The best shape of cluster for the spinless t–V model on the frustrated diamond chain at n = 1/2

Spinless fermions move on an infinite one-dimensional lattice with sites A, B and C in each cell. Each cell's bonds, with the far end's cell offset in brackets, are of two types:
  α (sides): A–B, A–C, B–A(1), C–A(1), with t = 1, V = 4
  β (short diagonals): B–C, with t = 0.8, V = 3.2
Coordination numbers are 4 for A, and 3 for B and C.

  H = Σ_bonds [−t T_ij + V q_i q_j],

with T_ij = c†_i c_j + h.c. and q_i = n_i − ½. There are n = 1/2 fermions per site, or 3/2 per cell, and e is the ground-state energy per site.

Which of these clusters of nine sites gives the highest lower bound on e? Sites are named by position, so B1 is site B of cell 1.
  (a) A0 B0 A1 B1 A2 B2 A3 B3 C3
  (b) B0 C0 A1 B1 A2 B2 A3 B3 C3
  (c) A0 B0 A1 B1 A2 B2 C2 A3 B3
  (d) A0 B0 A1 B1 C1 A2 B2 A3 B3
  (e) B0 C0 A1 B1 C1 A2 B2 A3 B3
  (f) A0 B0 C0 A1 B1 A2 B2 C2 A3
  (g) A0 B0 C0 A1 B1 C1 A2 B2 A3
  (h) B0 A1 B1 C1 A2 B2 C2 A3 B3
  (i) A0 B0 C0 A1 B1 C1 A2 B2 C2

Bounds are rounded outwards (lower ones down, upper ones up). Gaps come from the printed numbers.

Averaging a ground state over the lattice's symmetries keeps its energy and gives equivalent terms equal means. The equivalent sites are B ~ C. So if a cluster operator h has the same total coefficient, for each type of term, as one cell of H − μ Σ q_i, then 3e = ⟨h⟩, which is at least the lowest level λ of h over all sectors of particle number. Each bound has its own best μ, and a cluster's means refer to a mixture of the lowest states of h with the right density. A cell has four α bonds and one β bond, so with the sites numbered as listed, equal weights are:
cluster | bonds | shape | weight of a bond (α, β) | of a site (A, B)
(a) | α 12 23 34 45 56 67 78 79, β 89 | triangle, six dangling sites | 1/2, 1 | 1/4, 2/5
(b) | α 13 23 34 45 56 67 78 79, β 12 89 | two triangles | 1/2, 1/2 | 1/3, 1/3
(c) | α 12 23 34 45 56 57 68 78 89, β 67 | two triangles, five dangling sites | 4/9, 1 | 1/4, 2/5
(d) | α 12 23 34 35 46 56 67 78 89, β 45 | two triangles, five dangling sites | 4/9, 1 | 1/4, 2/5
(e) | α 13 23 34 35 46 56 67 78 89, β 12 45 | three triangles, three dangling sites | 4/9, 1/2 | 1/3, 1/3
(f) | α 12 13 24 34 45 56 67 68 79 89, β 23 78 | four triangles | 2/5, 1/2 | 1/4, 2/5
(g) | α 12 13 24 34 45 46 57 67 78 89, β 23 56 | four triangles, two dangling sites | 2/5, 1/2 | 1/4, 2/5
(h) | α 12 23 24 35 45 56 57 68 78 89, β 34 67 | four triangles, two dangling sites | 2/5, 1/2 | 1/3, 1/3
(i) | α 12 13 24 34 45 46 57 67 78 79, β 23 56 89 | five triangles | 2/5, 1/3 | 1/3, 1/3

Upper bounds come from trial states. Uncorrelated sites, filled at random, have energy 0. A Hartree–Fock state in a doubled cell (densities that differ by up to 0.13 on equivalent sites) gives e ≤ −1.0851. Matrix-product states of bond dimension 16, 40 and 100 give e ≤ −1.0952, −1.1297 and −1.1897. Large domains of trial states with densities 1/3 and 2/3 give e ≤ −1.2591. A gap is the distance from a lower bound to −1.2591, relative to the energy 1.2591 gained over the uncorrelated sites.

Each bound is at its best μ. N lists the particle numbers in one optimal mixture, with uncertified probabilities.
cluster | equal weights | optimized weights | gap | N | seconds
(a) | −1.8876 | −1.4189 | 13% | 3 (0.043), 4 (0.520), 5 (0.368), 6 (0.057), 7 (0.006), others (0.006) | 0.7
(b) | −1.5620 | −1.4185 | 13% | 3 (0.305), 4 (0.293), 6 (0.402) | 0.2
(c) | −1.6724 | −1.3531 | 7.5% | 3 (0.02), 4 (0.54), 5 (0.38), 6 (0.06) | 0.6
(d) | −1.6538 | −1.3526 | 7.4% | 4 (0.546), 5 (0.428), 6 (0.026) | 0.3
(e) | −1.4912 | −1.2872 | 2.2% | 3 (0.33), 4 (0.25), 6 (0.42) | 0.3
(f) | −1.4151 | −1.3650 | 8.4% | 4 (0.566), 5 (0.407), 6 (0.027) | 0.1
(g) | −1.4075 | −1.2834 | 1.9% | 3 (0.039), 4 (0.518), 5 (0.386), 6 (0.050), 7 (0.007) | 0.3
(h) | −1.3695 | −1.2822 | 1.8% | 3 (0.377), 4 (0.185), 6 (0.438) | 0.1
(i) | −1.3369 | −1.2692 | 0.80% | 3 (0.37), 4 (0.20), 6 (0.42), 7 (0.01) | 0.2

Cluster (i) is best either way. Reweighting helps (a) most, by 0.4687.

The weights of (a), at μ = 0.22, round to
  h = −2.01 T_67 − 1.99(T_78 + T_79)/2 − 0.8 T_89 + 0.52 q_6 q_7 + 15.48(q_7 q_8 + q_7 q_9)/2 + 3.2 q_8 q_9 − 0.22 q_7 + 0.52 q_6 − 0.96(q_8 + q_9)/2.
With 0, 1, 2, … fermions the lowest levels are about 5.13, −4.259, −4.261, −4.261, −4.261, −4.261, −4.261, −4.261, −4.255, 4.47. The proved minimum gives e ≥ −4.2614/3 ≥ −1.4205. A separate certificate, not shown, has less rounded coefficients, and its own minimum over all particle numbers gives −1.4189.

The weights of (h), at μ = 0.21, round to
  h = −0.11(T_12 + T_89)/2 − 0.75(T_23 + T_24 + T_68 + T_78)/4 − 3.14(T_35 + T_45 + T_56 + T_57)/4 − 0.8(T_34 + T_67)/2 + 0.31(q_1 q_2 + q_8 q_9)/2 + 1.41(q_2 q_3 + q_2 q_4 + q_6 q_8 + q_7 q_8)/4 + 14.28(q_3 q_5 + q_4 q_5 + q_5 q_6 + q_5 q_7)/4 + 3.2(q_3 q_4 + q_6 q_7)/2 − 0.24(q_2 + q_8)/2 + 0.03 q_5 − 0.05(q_1 + q_9)/2 − 0.37(q_3 + q_4 + q_6 + q_7)/4.
The levels are about 5.11, −2.55, −3.35, −3.848, −3.845, −3.805, −3.846, −3.51, −3.15, 4.48. The proved minimum gives e ≥ −3.8476/3 ≥ −1.2826. A separate certificate with less rounded coefficients gives −1.2822.

For (i), at μ = 0.172, h is the sum over rows of the coefficient times the average of the operators.
operators | equal share | mean at equal shares (uncertified) | optimized coefficient, rounded
T_ij on α bonds, total −4:
  T_12, T_13 | 1/5 | 0.48 | −0.181
  T_24, T_34 | 1/5 | 0.25 | −0.869
  T_45, T_46 | 1/5 | 0.23 | −1.25
  T_57, T_67 | 1/5 | 0.47 | −1.032
  T_78, T_79 | 1/5 | 0.27 | −0.668
T_ij on β bonds, total −0.8:
  T_23 | 1/3 | 0.05 | −0.161
  T_56 | 1/3 | 0.12 | −0.667
  T_89 | 1/3 | 0.93 | 0.028
q_i q_j on α bonds, total 16:
  q_1 q_2, q_1 q_3 | 1/5 | −0.20 | 0.138
  q_2 q_4, q_3 q_4 | 1/5 | −0.19 | 4.475
  q_4 q_5, q_4 q_6 | 1/5 | −0.18 | 4.111
  q_5 q_7, q_6 q_7 | 1/5 | −0.17 | 4.113
  q_7 q_8, q_7 q_9 | 1/5 | −0.02 | 3.163
q_i q_j on β bonds, total 3.2:
  q_2 q_3 | 1/3 | 0.15 | 1.001
  q_5 q_6 | 1/3 | 0.13 | 0.888
  q_8 q_9 | 1/3 | −0.21 | 1.311
q_i on A, total −0.172:
  q_1 | 1/3 | −0.03 | −0.086
  q_4 | 1/3 | −0.01 | −0.085
  q_7 | 1/3 | −0.05 | −0.001
q_i on B and C, total −0.344:
  q_2, q_3 | 1/3 | 0.03 | −0.2
  q_5, q_6 | 1/3 | 0.06 | −0.315
  q_8, q_9 | 1/3 | −0.04 | 0.171
The levels are about 5.06, −0.01, −3.60, −3.808, −3.808, −3.805, −3.807, −3.807, −0.11, 4.54. The proved minimum gives e ≥ −3.8078/3 ≥ −1.2693. A separate certificate with less rounded coefficients gives −1.2692. Equal weights let ⟨T_89⟩ exceed ⟨T_23⟩ by 0.88, and the optimum brings both to about 0.14.

The gap 0.0101 of (i) splits among the terms of H by the difference of their uncertified means:
term | coefficient per site | mean in the bound | in the best trial state | part of the gap
T_ij on α bonds | −4/3 | 0.30349 | 0.26424 | 0.05233
T_ij on β bonds | −4/15 | 0.14078 | 0.01836 | 0.03265
q_i q_j on α bonds | 16/3 | −0.18581 | −0.21094 | −0.13403
q_i q_j on β bonds | 16/15 | 0.15372 | 0.20912 | 0.05909
These approximate parts add up to 0.01004.

Two shapes can share H, each adding its own λ. Pairing (i) with (a), (b), (c), (d), (e), (f), (g) or (h) gains nothing at this precision.

Result: −1.2692 ≤ e ≤ −1.2591, a gap of 0.80%. The lower bound comes from the separate certificate for cluster (i). The best single-domain mean-field energy found, −1.0851, is too high by 0.1740 to 0.1841.

With V tripled, the optimized bounds become (a) −3.3145, (b) −3.3128, (c) −3.3004, (d) −3.3003, (e) −3.2699, (f) −3.3005, (g) −3.2693, (h) −3.2693 and (i) −3.2690, so the lead is unchanged.